Weighted cluster bounds for the spinless t–V model on the Union Jack lattice at n = 1/2

Spinless fermions move on an infinite two-dimensional lattice with sites A and B in each cell. Each cell's bonds, with the far end's cell offset in brackets, are of two types:
  α (half-diagonals): A–B, B–A(1,0), B–A(0,1), B–A(1,1)
  β (sides): A–A(1,0), A–A(0,1)
Coordination numbers are 8 for A, and 4 for B.

  H = Σ_bonds [−t T_ij + V q_i q_j],

with T_ij = c†_i c_j + h.c. and q_i = n_i − ½. Here t = 1 and V = 2. There are n = 1/2 fermions per site, or 1 per cell, and e is the ground-state energy per site. How well do clusters of 2 to 14 sites bound e from below?

Bounds are rounded outwards (lower ones down, upper ones up). Unless stated otherwise, gaps and percentages come from the printed numbers.

Single bonds. First write H as a sum of two-site operators h.
  α, 4 per cell (1 = A, 2 = B): h = −T_12 + 2 q_1 q_2. With N = 0 to 2 fermions the lowest levels are 0.5, −1.5 and 0.5.
  β, 2 per cell (1 = A, 2 = A): the same h as α.
The minima add, so e ≥ [4 × (−1.5) + 2 × (−1.5)]/2 = −4.5000.

Upper bounds come from trial states. Uncorrelated sites, filled at random, have energy 0. A Hartree–Fock state with about equal densities on equivalent sites gives e ≤ −1.1989. Separate strips holding 13/15 of the bonds, in matrix-product states of bond dimension 50, give e ≤ −1.1492. A gap is the distance from a lower bound to −1.1989, relative to the energy 1.1989 gained over the uncorrelated sites.

Anderson's clusters. Averaging a ground state over the lattice's symmetries keeps its energy and gives equivalent terms equal means. So if a cluster operator h has the same total coefficient, for each type of term, as one cell of H − μ Σ q_i, then 2e = ⟨h⟩, which is at least the lowest level λ of h over all sectors of particle number. Each bound has its own best μ, and a cluster's means refer to a mixture of the lowest states of h with the right density. The table gives the lower bound on e when each total is shared equally, and when the shares are optimized. Sites are named by position, so B10 is site B of cell (1,0).
row | sites | shape | bonds | largest sector | equal weights | optimized | gap | seconds
(a) | A00 B00 A01 | triangle | 2α 1β | 3 | −2.1181 | −2.1181 | 77% | <0.1
(b) | B00 A01 B01 A11 | two triangles | 4α 1β | 6 | −2.1181 | −2.1181 | 77% | <0.1
(c) | A00 B00 A01 A10 | two triangles | 3α 2β | 6 | −1.9881 | −1.8453 | 54% | <0.1
(d) | A00 B00 A01 A10 A11 | four triangles | 4α 4β | 10 | −1.6095 | −1.6095 | 34% | <0.1
(e) | A00 B00 A01 B01 A10 A11 | five triangles | 6α 4β | 20 | −1.7497 | −1.5534 | 30% | 0.1
(f) | B00 A01 B01 A02 B02 A11 A12 | six triangles | 8α 4β | 35 | −1.6310 | −1.5121 | 26% | 0.2
(g) | A00 B00 A01 B01 A02 A10 A11 | six triangles | 7α 5β | 35 | −1.6370 | −1.5201 | 27% | 0.3
(h) | A00 B00 A01 B01 A02 A10 A11 A12 | eight triangles | 8α 7β | 70 | −1.5475 | −1.4930 | 25% | 0.2
(i) | A00 B00 A01 B01 A02 A10 B10 A11 A12 | nine triangles | 10α 7β | 126 | −1.5546 | −1.4367 | 20% | 0.8
(j) | B00 A01 B01 A10 B10 A11 B11 A12 A21 | eight triangles | 12α 4β | 126 | −1.6276 | −1.4070 | 17% | 0.2
(k) | A00 B00 A01 B01 A10 B10 A11 B11 A12 A21 | ten triangles | 13α 6β | 252 | −1.5886 | −1.3851 | 16% | 0.9
(l) | A00 B00 A01 B01 A02 A10 B10 A11 B11 A12 A20 A21 | 14 triangles | 15α 10β | 924 | −1.4955 | −1.3608 | 14% | 3
(m) | A00 B00 A01 B01 A02 B02 A10 B10 A11 B11 A12 A20 A21 A22 | 17 triangles | 18α 12β | 3432 | −1.4795 | −1.3487 | 12% | 29
(n) | B00 A01 B01 A02 B02 A10 B10 A11 B11 A12 B12 A13 A21 A22 | 16 triangles | 20α 9β | 3432 | −1.4946 | −1.3281 | 11% | 5
With equal weights (e), (f), (g), (i), (j) and (k) each lose to some smaller cluster. Optimized, (i) with 9 sites beats every equal-weight row. At equal size, optimized (j) beats (i) and (n) beats (m) despite having fewer bonds.

Number the sites as listed, from 1. Row (c) has bonds α 12 23 24, β 13 14. Its optimized weights, at μ = 1.36, round to
  h = −1.1 T_12 − 2.9(T_23 + T_24)/2 − 2(T_13 + T_14)/2 + 5.04 q_1 q_2 + 2.96(q_2 q_3 + q_2 q_4)/2 + 4(q_1 q_3 + q_1 q_4)/2 − 1.36 q_1 − 1.36 q_2.
With 0, 1, 2, … fermions the lowest levels are about 4.36, −3.36, −3.692, −2.65, 1.64. The proved minimum gives e ≥ −3.6917/2 ≥ −1.8459. A separate certificate, not shown, has less rounded coefficients, and its own minimum over all particle numbers gives −1.8453.

Row (e) has bonds α 12 23 25 26 34 46, β 13 15 36 56. Its optimized weights, at μ = 1.28, round to
  h = −1.2(T_12 + T_25)/2 − 1.95(T_23 + T_26)/2 − 0.85(T_34 + T_46)/2 − 0.79(T_13 + T_56)/2 − 0.48 T_15 − 0.73 T_36 + 2.17(q_1 q_2 + q_2 q_5)/2 + 4.37(q_2 q_3 + q_2 q_6)/2 + 1.46(q_3 q_4 + q_4 q_6)/2 + 1.99(q_1 q_3 + q_5 q_6)/2 − 0.2 q_1 q_5 + 2.21 q_3 q_6 − 0.26(q_1 + q_5)/2 − 1.02(q_3 + q_6)/2 − 1.21 q_2 − 0.07 q_4.
The levels are about 4.28, −1.70, −3.095, −3.108, −3.03, −1.71, 1.72. The proved minimum gives e ≥ −3.1083/2 ≥ −1.5542. A separate certificate with less rounded coefficients gives −1.5534.

Row (j) has bonds α 12 14 16 23 36 38 45 56 59 67 78 79, β 26 46 68 69. In its certificate, at μ = −0.03, h is the sum over rows of the coefficient times the average of the operators.
operators | equal share | mean at equal shares (uncertified) | optimized coefficient, rounded
T_ij on α bonds, total −4:
  T_12, T_14, T_23, T_38, T_45, T_59, T_78, T_79 | 2/3 | 0.49 | −0.66
  T_16, T_36, T_56, T_67 | 1/3 | 0.26 | −3.34
q_i q_j on α bonds, total 8:
  q_1 q_2, q_1 q_4, q_2 q_3, q_3 q_8, q_4 q_5, q_5 q_9, q_7 q_8, q_7 q_9 | 2/3 | −0.11 | 1.99
  q_1 q_6, q_3 q_6, q_5 q_6, q_6 q_7 | 1/3 | 0.01 | 6.01
q_i on A, total 0.03:
  q_2, q_4, q_8, q_9 | 4/5 | 0.18 | −0.02
  q_6 | 1/5 | −0.22 | 0.05
The terms that leave no choice add −2(T_26 + T_46 + T_68 + T_69)/4 + 4(q_2 q_6 + q_4 q_6 + q_6 q_8 + q_6 q_9)/4 + 0.03(q_1 + q_3 + q_5 + q_7)/4.
The levels are about 2.97, −2.793, −2.775, −2.812, −2.814, −2.814, −2.76, −2.76, −2.781, 3.03. The proved minimum gives e ≥ −2.8143/2 ≥ −1.4072. A separate certificate with less rounded coefficients gives −1.4070. Equal weights let ⟨q_2⟩ exceed ⟨q_6⟩ by 0.40, and the optimum brings both to about −0.04.

Reweighting (j) gains 0.2206, or 51% of its gap at equal weights. By the unrounded bounds of separate runs, reweighting only q_i q_j gives 47% of that gain, only T_ij gives 45% and only q_i gives 17%. Reweighting all but q_i q_j gives 49%, all but T_ij gives 55% and all but q_i gives 99%.

The gap 0.2081 of (j) splits among the terms of H by the difference of their uncertified means:
term | coefficient per site | mean in the bound | in the best trial state | part of the gap
T_ij on α bonds | −2 | 0.4092 | 0.3687 | 0.081
T_ij on β bonds | −1 | 0.2439 | 0.2094 | 0.035
q_i q_j on α bonds | 4 | −0.0831 | −0.0812 | 0.008
q_i q_j on β bonds | 2 | −0.0060 | 0.0362 | 0.084

Result: −1.3281 ≤ e ≤ −1.1989, a gap of 11%. The lower bound comes from row (n), by a separate certificate that is not shown.